Entropy of the two-species Widom–Rowlinson gas on the honeycomb lattice

The infinite honeycomb lattice has sites A and B in each cell (x,y). The bonds are A–B, A–B(−1,0), A–B(0,−1) and their translates, where a bare letter means cell 0. Each site is empty (0, with n = 0) or holds a particle a or b (n = 1). cᵢⱼ is 1 for two particles of different species and otherwise 0. The Boltzmann weight has a factor (1 − cᵢⱼ) for each bond. Z sums these weights on a box of N sites with free boundaries. Bound p = lim (ln Z)/N, the entropy per site.

Bounds are rounded outwards (lower ones down, upper ones up). Gaps and percentages come from the printed numbers, unless stated otherwise.

Give the states 0, a, b independent probabilities (1/2, 1/2, 0) on every site, which breaks no exclusion. No state has an entropy above p, so p ≥ 0.6931.

Order the sites by y, then x, then letter, and write the weight as a product of one factor W per site, which depends on that site and on a few earlier ones, its shield. Summing over the last site turns its W into a number R(shield), and so on backwards, so each site multiplies Z by between min R and max R. Moving a positive factor from some sites in one W to their translates in another leaves p unchanged, and can make R more even. Each site is numbered 0, and its shield 1, 2, … is the first k of its list, but always includes those before the semicolon, with which it interacts.
A: B(−1,0), B(0,−1); B(1,−1), B(2,−1), B(3,−1), B(−2,0), B(4,−1)
B: A; B(1,−1), B(−1,0), B(2,−1), B(3,−1), B(−2,0), B(4,−1)
Shield states are listed up to permuting the species. States that break an exclusion within the shield cannot occur, and are left out.

With nothing moved, only the sites that interact with site 0 matter.
A: W = (1 − c₀₁)(1 − c₀₂), so R(00) = 3, R(0a) = R(a0) = R(aa) = 2, R(ab) = 1.
B: W = (1 − c₀₁), so R(0) = 3, R(a) = 2.
Hence 1 × 2 ≤ e^(2p) ≤ 3 × 3, and 0.346 ≤ p ≤ 1.099.

At k = 1, move factors from 2 of A to 0 of B and 1 of B to 0 of A.
A: W = (1 − c₀₁)(1 − c₀₂) · (7/5)^(−n₀ + n₂), so R(00) = 1 + 2×5/7 = 17/7, R(0a) = R(aa) = 7/5 + 1 = 12/5, R(a0) = 1 + 5/7 = 12/7, R(ab) = 7/5.
B: W = (1 − c₀₁) · (5/7)^(n₀ − n₁), so R(0) = 1 + 2×5/7 = 17/7, R(a) = 7/5 + 1 = 12/5.
Hence 7/5 × 12/5 ≤ e^(2p) ≤ 17/7 × 17/7, and 0.605 ≤ p ≤ 0.888.

At k = 2, move factors from 1 of A to 0 of B; 2 of A to 0 of B; 1 of B to 0 of A and 1,2 of A to 0,2 of B.
A: W = (1 − c₀₁)(1 − c₀₂) · (7/5)^(−n₀ + n₁ − n₁n₂ + n₂) · (12/7)^c₁₂, so R(00) = 1 + 2×5/7 = 17/7, and otherwise R = 12/5.
B: W = (1 − c₀₁) · (5/7)^(2n₀ − n₀n₂ − n₁) · (7/12)^c₀₂, so R(00) = 1 + 2×25/49 = 99/49, R(0a) = 1 + 5/7 + 5/12 = 179/84, R(a0) = 7/5 + 5/7 = 74/35, R(aa) = 7/5 + 1 = 12/5, R(ab) = 7/5 + 7/12 = 119/60.
Hence 12/5 × 119/60 ≤ e^(2p) ≤ 17/7 × 12/5, and 0.780 ≤ p ≤ 0.882.

At k = 3, move factors from 1 of A to 0 of B; 2 of A to 0 of B; 1 of B to 0 of A; 1,2 of A to 0,2 of B and 1,2 of B to 0,3 of A.
A: W = (1 − c₀₁)(1 − c₀₂) · (10/7)^(n₁ − n₁n₂ + n₂) · (3/4)^n₀ · (12/7)^c₁₂ · (16/17)^c₀₃, so R(00a) = 1 + 3/4 + 12/17 = 167/68, R(0ab) = R(a0b) = R(aab) = 10/7 + 120/119 = 290/119, R(ab0) = R(aba) = R(abb) = 120/49, and otherwise R = 5/2.
B: With the exclusion already obeyed on 1–3, W = (1 − c₀₁) · (7/10)^(2n₀ − n₀n₂) · (4/3)^n₁ · (7/12)^c₀₂ · (17/16)^c₁₂, so R(000) = R(00a) = 1 + 2×0.490 = 1.980, R(0a0) = R(0aa) = R(0ab) = 1 + 0.700 + 0.408 = 2.108, R(a00) = R(a0a) = 1.3333 + 0.6533 ≈ 1.987, R(aa0) = R(aaa) = 1.3333 + 0.9333 ≈ 2.267, R(ab0) = R(aba) = 1.417 + 0.578 = 1.995.
Hence, rounding outwards, 290/119 × 1.980 ≤ e^(2p) ≤ 5/2 × 2.267, and 0.786 ≤ p ≤ 0.868.

Next, arbitrary moved factors are optimized for each side separately, the lower one by a local search. The upper bound is then the Markov entropy decomposition, which replaces the entropy per site by that of a site given its shield. Gaps are relative to Δ ≈ 0.812, the midpoint of the best bounds.
k | shield states | p ≥ | p ≤ | gap/Δ | time
1 | 7 | 0.766 | 0.882 | 14% | 0.1 s
2 | 10 | 0.790 | 0.832 | 5.2% | 0.2 s
3 | 25 | 0.805 | 0.821 | 2.0% | 0.2 s
4 | 73 | 0.8111 | 0.8138 | 0.33% | 0.3 s
5 | 217 | 0.8115 | 0.8135 | 0.25% | 0.6 s
6 | 649 | 0.81227 | 0.81267 | 0.049% | 2 s
7 | 1,945 | 0.81233 | 0.81261 | 0.034% | 26 s

Adding B(2,−1) for A and B(2,−1) for B at k = 4 divides the gap by 5.9, while adding B(3,−1) for A and B(3,−1) for B at k = 5 removes 26% of it. The Bethe approximation, 0.81145, lies 0.11% of Δ below the best lower bound. At k = 5, the upper bound is 1.099 with nothing moved, 0.8814 with one-site factors, 0.8160 with pairs and 0.8135 with triples, as with all factors. Leaving one site that doesn't interact with site 0 out of a k = 5 shield raises the unrounded upper bound by these shares of Δ: for A, B(1,−1) 1.8%, B(2,−1) 0.16%, B(3,−1) under 0.001%; for B, B(1,−1) 8.0%, B(−1,0) 0.82%, B(2,−1) 0.82%, B(3,−1) 0.032%.

The local distribution that attains the k = 7 upper bound has, uncertified, ⟨nᵢ⟩ = 0.450, against 0.500 in the product state. With an added weight w^(nᵢ) for each site, w = 20/21 gives p ≤ 0.79084 and w = 21/20 gives p ≤ 0.83477. As p is convex in ln w, with slope ⟨nᵢ⟩, chords to p ≥ 0.81233 prove 0.440 ≤ ⟨nᵢ⟩ ≤ 0.460, averaged over sites.